Moment hierarchy for a compass-type model on a bond-depleted body-centred cubic lattice, K = (1, 1)

Spins 1/2 with Pauli matrices σ = (X, Y, Z) sit on an infinite body-centred cubic lattice with 7/16 of its bonds removed. Its 3D cell has four sites (A, B1 to B3), and B2(1,0,1) is B2 shifted by (1,0,1) cells. Each cell's nine bonds form two symmetry classes:
class 1, K₁ = 1: x-bonds A–B1, A–B2(1,0,1), A–B3; y-bonds A–B1(0,−1,1), A–B2, A–B3(−1,1,0) (making separate nets)
class 2, K₂ = 1: z-bonds B1–B1(1,0,0), B2–B2(1,0,0), B3–B3(1,0,0) (making chains)
H = Σ K σᵞᵢσᵞⱼ counts each bond once. Here γ is the bond's own axis. Bound the ground-state energy per site, e.

Bounds and proved ranges are rounded outwards (lower ends down, upper ends up). Gaps and percentages come from the printed numbers.

Let k₁, k₂ be the means of ⟨σᵞσᵞ⟩ over each class. Then e = 1.5 k₁ + 0.75 k₂. A symmetry that permutes the bonds' axes permutes X, Y and Z with them, by a rotation that includes time reversal if the permutation is odd. Squares give a first bound. Products are symmetrized, so that anticommuting strings cancel, and a string outside H is bounded by ±1.
Call B1 site 0 and A, A(0,1,−1), B1(1,0,0), B1(−1,0,0) sites 1 to 4, with T₁ = X₀X₁+Y₀Y₂ and T₂ = Z₀Z₃+Z₀Z₄. For V = 1.7 + T₁ + 0.5 T₂,
  0 ≤ V² = 2.89 + 3.4 T₁ + 1.7 T₂ + T₁² + T₁T₂ + 0.25 T₂².
On average T₁ = 2k₁, T₂ = 2k₂, T₁² = 2, T₁T₂ = 0 and T₂² ≤ 4, so 6.8 k₁ + 3.4 k₂ ≥ −5.89.
Multiplying by 15/68 gives e ≥ −1.2993.

Any state bounds e from above. These repeat a unit along the given cell vectors, perhaps with commuting or disjoint gates on top, so that interval arithmetic can evaluate them on the infinite lattice.
optimized unit | repeated by | e ≤
eight unentangled spins | (1,0,1) (1,−1,0) (0,1,−1) | −0.9375 + 10⁻⁶
eight spins with 18 commuting gates exp(−iθSᶻSᶻ), one a bond, in local axes | (1,0,1) (1,−1,0) (0,1,−1) | −1.0491
one 16-site cluster | (2,0,0) (1,−1,0) (0,1,−2) | −1.0405
one 16-site cluster joined by four 4-site gates | (3,−1,1) (1,0,−1) (0,1,0) | −1.0747

The matrix ⟨P†Q⟩ over any list of operators is positive semidefinite in every state. A ground state averaged over symmetries keeps its energy, so entries can be equated under translations and 12 point operations, and many vanish or coincide by spin symmetries and time reversal. Optimizing over the remaining entries, or moments, is a semidefinite program, whose dual certificate is verified in interval arithmetic. Lists are centred on A and B1, with 1 included, and reach is the sum of an operator's sites' distances from the centre, in bonds. For example, with A, B1, B2, B3 as sites 0 to 3, the matrix's real part includes
P \ Q | X₀ | X₁ | X₃ | iZ₀Y₂
X₀ | 1 | k₁ | k₁ | k₁
X₁ | k₁ | 1 | ⟨X₁X₃⟩ | 0
X₃ | k₁ | ⟨X₁X₃⟩ | 1 | 0
iZ₀Y₂ | k₁ | 0 | 0 | 1

rung | operators added (how many at each centre) | moments | e ≥ | relative gap to −1.0747 | uncertified k₁, k₂ | seconds
1 | X, Y, Z to reach 1 (21+15); H's own bond strings to reach 1 (6+4) | 4 | −1.2991 | 21% | −0.58, −0.58 | <0.1
2 | X, Y, Z to reach 4 (519+429); H's own bond strings to reach 5 (90+76) | 319 | −1.2991 | 21% | −0.58, −0.58 | 0.2
3 | other Pauli strings on bonds to reach 7 (2208+1536) | 367 | −1.2077 | 12% | −0.54, −0.53 | 0.2
4 | products of spins two steps apart to reach 4 (1323+1116) | 893 | −1.2009 | 12% | −0.51, −0.58 | 0.8
5 | three-spin products to reach 5 (1377+1296) | 1250 | −1.1491 | 6.9% | −0.47, −0.59 | 2
6 | products of spins two steps apart to reach 6 (5103+3510); three-spin products to reach 8 (6561+5400) | 3897 | −1.1456 | 6.6% | −0.47, −0.59 | 40
Three-spin products live on connected triples.

Starting from rung 5's −1.1491, each group of operators is either dropped or extended by one shell, and the extensions' gains were used to choose rung 6:
operators | e ≥ if dropped | next reach (how many) | moments | e ≥ if extended
X, Y, Z | −1.1609 | not run | – | –
H's own bond strings | −1.1504 | 7 (276+192) | 2055 | −1.1487
other Pauli strings on bonds | −1.1629 | not run | – | –
products of spins two steps apart | −1.1617 | 6 (5103+3510) | 1976 | −1.1473
three-spin products | −1.2009 | 6 (3159+2808) | 2396 | −1.1466
Dropping three-spin products costs most, 0.0518 or 70% of that rung's gap. Of the extensions that were run, that of three-spin products gains most, 0.0025 or 3.4% of that rung's gap.

Rung 6 raises the −1.2993 worked out above to −1.1456, with a separate certificate that isn't printed. So −1.1456 ≤ e ≤ −1.0747, which is 0.1372 to 0.2081 below the unentangled state's −0.9375. Diagonalizing 16 sites with periods (2,−1,1) (1,1,0) (1,0,−1) gives an uncertified −1.1325. Minimizing and maximizing a mean under rung 5 and e ≤ −1.0747 bounds it too.
symmetry-averaged mean | rung 6, uncertified | best trial state | proved range
k₁ | −0.471 | −0.375 | −0.567 to −0.297
k₂ | −0.586 | −0.683 | −0.838 to −0.300

At other values of K₂, rung 5 and a state with commuting gates, its repeating unit and angles chosen afresh for each row, give these bounds, beside the rung's uncertified means:
K₂ | e ≥ | e ≤ | relative gap | k₁ | k₂
0.25 | −0.9111 | −0.8521 | 6.9% | −0.58 | −0.19
0.5 | −0.9649 | −0.8824 | 9.3% | −0.55 | −0.37
0.75 | −1.0473 | −0.9358 | 12% | −0.51 | −0.50
1.25 | −1.2672 | −1.1914 | 6.4% | −0.42 | −0.68
1.5 | −1.4014 | −1.3452 | 4.2% | −0.37 | −0.75
2 | −1.7035 | −1.6732 | 1.8% | −0.29 | −0.85